Bazley's projection for a perturbed oscillator in three dimensions

(a) A particle in three dimensions has H = −∇² + V with V = V₀ + P, V₀ = r² and P = r²/(r² + 2) (ħ²/2m = 1). E₀ is its lowest energy. Bound E₀ from below using only matrix elements of 1/P.
(b) As in (a), with V₀ = 4r².

Bounds are rounded outwards (lower ones down, upper ones up). Gaps and percentages come from the rounded numbers as printed.

(a) The ground state has no node, so work among radial states. Here ∇²ψ = ψ″ + 2ψ′/r, with weight r².

With V₀ alone the levels are eₙ = 4n + 3, so E₀ ≥ 3. As P > 0, Cauchy–Schwarz gives P ≥ Σ|φᵢ⟩(M⁻¹)ᵢⱼ⟨φⱼ| over the first few eigenfunctions, with Mᵢⱼ = (φᵢ, φⱼ/P). This leaves all other levels unmoved. Here 1/P = 1 + 2/r². In units of ‖φ₀‖², integrals are averages over e^(−r²), with ⟨rⁿ⁺²⟩/⟨rⁿ⟩ = (n + 3)/2.

Start with φ₀ = e^(−r²/2):
  M₀₀ = ⟨2/r² + 1⟩ = 4 + 1 = 5
The lowest level moves to 3 + 1/5 = 16/5, which is under e₁ = 7 and so bounds E₀.

Add φ₁ = (1 − 2r²/3)e^(−r²/2), of energy 7 and squared norm 2/3:
  M₀₁ = ⟨2/r² − 1/3 − 2r²/3⟩ = 4 − 1/3 − 1 = 8/3
  M₁₁ = ⟨2/r² − 5/3 − 4r²/9 + 4r⁴/9⟩ = 4 − 5/3 − 2/3 + 5/3 = 10/3
On this span the operator is diag(e) + M⁻¹diag(‖φ‖²) = [[144/43, −8/43], [−12/43, 316/43]]. Its characteristic equation 43E² − 460E + 1056 = 0 has no root below 3.335, which is under e₂ = 11 and so bounds E₀.

Add φ₂ = (1 − 4r²/3 + 4r⁴/15)e^(−r²/2), of energy 11 and squared norm 8/15:
  M₀₂ = ⟨2/r² − 5/3 − 4r²/5 + 4r⁴/15⟩ = 4 − 5/3 − 6/5 + 1 = 32/15
  M₁₂ = ⟨2/r² − 3 + 14r²/45 + 4r⁴/5 − 8r⁶/45⟩ = 4 − 3 + 7/15 + 3 − 7/3 = 32/15
  M₂₂ = ⟨2/r² − 13/3 + 88r²/45 + 8r⁴/9 − 128r⁶/225 + 16r⁸/225⟩ = 4 − 13/3 + 44/15 + 10/3 − 112/15 + 21/5 = 8/3
On this span the operator is diag(e) + M⁻¹diag(‖φ‖²) = [[1680/499, −72/499, −32/499], [−108/499, 3740/499, −112/499], [−60/499, −140/499, 5704/499]]. Its characteristic equation 499E³ − 11124E² + 74496E − 143616 = 0 has no root below 3.3579, which is under e₃ = 15 and so bounds E₀.

Upper bound. Take ψ = (2 + r²)φ with φ = e^(−3r²/4), where the prefactor cancels the denominator of P. Averaging over the normalized φ², ⟨rⁿ⁺²⟩/⟨rⁿ⟩ = (n + 3)/3, so ⟨r²⟩ = 1, ⟨r⁴⟩ = 5/3 and ⟨r⁶⟩ = 35/9. Then
  norm = ⟨r⁴ + 4r² + 4⟩ = 5/3 + 4 + 4 = 29/3
  kinetic = ⟨9r⁶/4 + 3r⁴ + r²⟩ = 35/4 + 5 + 1 = 59/4
  potential = ⟨r⁶ + 5r⁴ + 6r²⟩ = 35/9 + 25/3 + 6 = 164/9
and E₀ ≤ (59/4 + 164/9)/(29/3) = 1187/348 < 3.4110.

So 3.3579 ≤ E₀ ≤ 3.4110, a gap of 15% of the shift that P causes (0.364). Numerically (uncertified) E₀ ≈ 3.36380. On the same scale the lower bounds 3.0000, 3.2000, 3.3350 and 3.3579 miss it by 100%, 45%, 7.9% and 1.6%, and the upper by 13%.

(b) With V₀ alone the levels are eₙ = 2(4n + 3), so E₀ ≥ 6. Here 1/P = 1 + 2/r². In units of ‖φ₀‖², integrals are averages over e^(−2r²), with ⟨rⁿ⁺²⟩/⟨rⁿ⟩ = (n + 3)/4.

Start with φ₀ = e^(−r²):
  M₀₀ = ⟨2/r² + 1⟩ = 8 + 1 = 9
The lowest level moves to 6 + 1/9 = 55/9, which is under e₁ = 14 and so bounds E₀.

Add φ₁ = (1 − 4r²/3)e^(−r²), of energy 14 and squared norm 2/3:
  M₀₁ = ⟨2/r² − 5/3 − 4r²/3⟩ = 8 − 5/3 − 1 = 16/3
  M₁₁ = ⟨2/r² − 13/3 + 8r²/9 + 16r⁴/9⟩ = 8 − 13/3 + 2/3 + 5/3 = 6
On this span the operator is diag(e) + M⁻¹diag(‖φ‖²) = [[717/115, −16/115], [−24/115, 1637/115]]. Its characteristic equation 115E² − 2354E + 10203 = 0 has no root below 6.2311, which is under e₂ = 22 and so bounds E₀.

Add φ₂ = (1 − 8r²/3 + 16r⁴/15)e^(−r²), of energy 22 and squared norm 8/15:
  M₀₂ = ⟨2/r² − 13/3 − 8r²/15 + 16r⁴/15⟩ = 8 − 13/3 − 2/5 + 1 = 64/15
  M₁₂ = ⟨2/r² − 7 + 236r²/45 + 16r⁴/9 − 64r⁶/45⟩ = 8 − 7 + 59/15 + 5/3 − 7/3 = 64/15
  M₂₂ = ⟨2/r² − 29/3 + 592r²/45 − 32r⁴/15 − 256r⁶/75 + 256r⁸/225⟩ = 8 − 29/3 + 148/15 − 2 − 28/5 + 21/5 = 24/5
On this span the operator is diag(e) + M⁻¹diag(‖φ‖²) = [[11529/1847, −208/1847, −64/1847], [−312/1847, 26561/1847, −352/1847], [−120/1847, −440/1847, 41209/1847]]. Its characteristic equation 1847E³ − 79299E² + 1015509E − 3697713 = 0 has no root below 6.2395, which is under e₃ = 30 and so bounds E₀.

Upper bound. Take ψ = (2 + r²)φ with φ = e^(−4r²/3), where the prefactor cancels the denominator of P. Averaging over the normalized φ², ⟨rⁿ⁺²⟩/⟨rⁿ⟩ = 3(n + 3)/16, so ⟨r²⟩ = 9/16, ⟨r⁴⟩ = 135/256 and ⟨r⁶⟩ = 2835/4096. Then
  norm = ⟨r⁴ + 4r² + 4⟩ = 135/256 + 9/4 + 4 = 1735/256
  kinetic = ⟨64r⁶/9 + 160r⁴/9 + 100r²/9⟩ = 315/64 + 75/8 + 25/4 = 1315/64
  potential = ⟨4r⁶ + 17r⁴ + 18r²⟩ = 2835/1024 + 2295/256 + 81/8 = 22383/1024
and E₀ ≤ (1315/64 + 22383/1024)/(1735/256) = 43423/6940 < 6.2570.

So 6.2395 ≤ E₀ ≤ 6.2570, a gap of 7.3% of the shift that P causes (0.241). Numerically (uncertified) E₀ ≈ 6.24053. On the same scale the lower bounds 6.0000, 6.1111, 6.2311 and 6.2395 miss it by 100%, 54%, 3.9% and 0.43%, and the upper by 6.8%.